A stack of six layers of electrons

Fermions with the Coulomb interaction fill parallel planes, each with density 1/(πr_s²) and a neutralizing background in that plane, with no tunnelling. In Hartree units, we bound the ground-state energy per particle, ε, for d = 1, 2 and 4.

Layer | Height z | Charge | r_s | Flavours | Principal masses
1 | 0 | −1 | 2 | 1 | 2, 4
2 | d | −1 | 3 | 2 | 1, 2
3 | 3d | −1 | 3 | 1 | 1, 5
4 | 4d | −1 | 2 | 4 | 1
5 | 5d | −1 | 2 | 2 | 0.5
6 | 6d | −1 | 1.5 | 2 | 1

Bounds on ε are rounded outwards (lower ones down, upper ones up). Gaps and the trial's gain come from the printed numbers.

A layer with ν flavours has kinetic energy at least t = 1/(ν m r_s²), and its Fermi sea has the exchange energy −8/(3π√ν r_s), with m the masses' geometric mean and exchange reduced by the ellipse. From above, each layer is independently a sea, a polarized sea or a crystal (a polarized determinant of Gaussians on a triangular lattice). Let x be its share of the particles.

Layer | Share x | t | Exchange | Best state | Kinetic | Potential
1 | 9/51 | 0.0884 | −0.421 | crystal | 0.1181 | −0.4584
2 | 4/51 | 0.0393 | −0.199 | polarized | 0.0786 | −0.2808
3 | 4/51 | 0.0497 | −0.272 | sea | 0.0497 | −0.2719
4 | 9/51 | 0.0625 | −0.212 | polarized | 0.2500 | −0.4244
5 | 9/51 | 0.2500 | −0.300 | sea | 0.2500 | −0.3001
6 | 16/51 | 0.2222 | −0.400 | sea | 0.2222 | −0.4001
So Σxt = 0.1474 and ε ≤ −0.188.

From below (Onsager, Lieb–Narnhofer), smear each charge of layer i, and its background, over a ball of radius Rᵢ, and let zᵢⱼ be the layers' distances. By Newton's theorem that can only lower repulsion. The smeared energy is positive, once the self-energies 3x/(5R) are added. A sheet's potential is −2πn|z|, so unsmearing the backgrounds costs xᵢ⟨|zᵢⱼ + h − h′| − zᵢⱼ⟩/r_s,j² for each ordered pair of layers, h and h′ being heights in their balls. Within a layer that's 18xR/(35r_s²). For hollow shells 3/5 and 18/35 become 1/2 and 2/3.

d = 1 | 1 | 2 | 3 | 4 | 5 | 6
R | 1.88 | 1.91 | 1.83 | 1.53 | 1.36 | 1.4
R/r_s | 0.94 | 0.64 | 0.61 | 0.77 | 0.68 | 0.93
self-energy | 0.0563 | 0.0246 | 0.0257 | 0.0692 | 0.0779 | 0.1345
own background | 0.0427 | 0.0086 | 0.0082 | 0.0347 | 0.0309 | 0.1004
The overlap 5–6 (1.36 + 1.4 > 1) costs 0.0168, 4–5 (1.53 + 1.36 > 1) costs 0.0111, 1–2 (1.88 + 1.91 > 1) costs 0.0108, 3–4 (1.83 + 1.53 > 1) costs 0.0079 and 4–6 (1.53 + 1.4 > 2) costs 0.0007. The remaining overlaps 1–3, 2–3, 2–4, 3–5 and 3–6 together cost 0.0011. So ε ≥ 0.1474 − 0.3882 − 0.2255 − 0.0484, which certifies −0.515.

d = 2 | 1 | 2 | 3 | 4 | 5 | 6
R | 2.01 | 2.38 | 2.4 | 1.86 | 1.78 | 1.56
R/r_s | 1.0 | 0.79 | 0.80 | 0.93 | 0.89 | 1.0
self-energy | 0.0527 | 0.0198 | 0.0196 | 0.0569 | 0.0595 | 0.1207
own background | 0.0456 | 0.0107 | 0.0108 | 0.0422 | 0.0404 | 0.1119
The overlap 1–2 (2.01 + 2.38 > 2) costs 0.0033, 3–4 (2.4 + 1.86 > 2) costs 0.0029, 4–5 (1.86 + 1.78 > 2) costs 0.0026 and 5–6 (1.78 + 1.56 > 2) costs 0.0025. The remaining overlaps 2–3 and 3–5 together cost less than 0.0001. So ε ≥ 0.1474 − 0.3292 − 0.2616 − 0.0114, which certifies −0.455.

d = 4 | 1 | 2 | 3 | 4 | 5 | 6
R | 2.15 | 3.14 | 3.14 | 2.15 | 2.16 | 1.62
R/r_s | 1.1 | 1.0 | 1.0 | 1.1 | 1.1 | 1.1
self-energy | 0.0492 | 0.0150 | 0.0150 | 0.0492 | 0.0490 | 0.1162
own background | 0.0488 | 0.0141 | 0.0141 | 0.0488 | 0.0490 | 0.1162
The overlaps 1–2, 3–4 and 4–5 together cost 0.0002. So ε ≥ 0.1474 − 0.2936 − 0.2910 − 0.0002, which certifies −0.438.

ε ≥ | d = 1 | d = 2 | d = 4
equal shells | −0.553 (R = 1.21) | −0.487 (R = 1.44) | −0.474 (R = 1.61)
unequal shells | −0.545 | −0.479 | −0.461
unequal balls | −0.515 | −0.455 | −0.438
best gap/0.335, the trial's gain over Σxt | 98% | 80% | 75%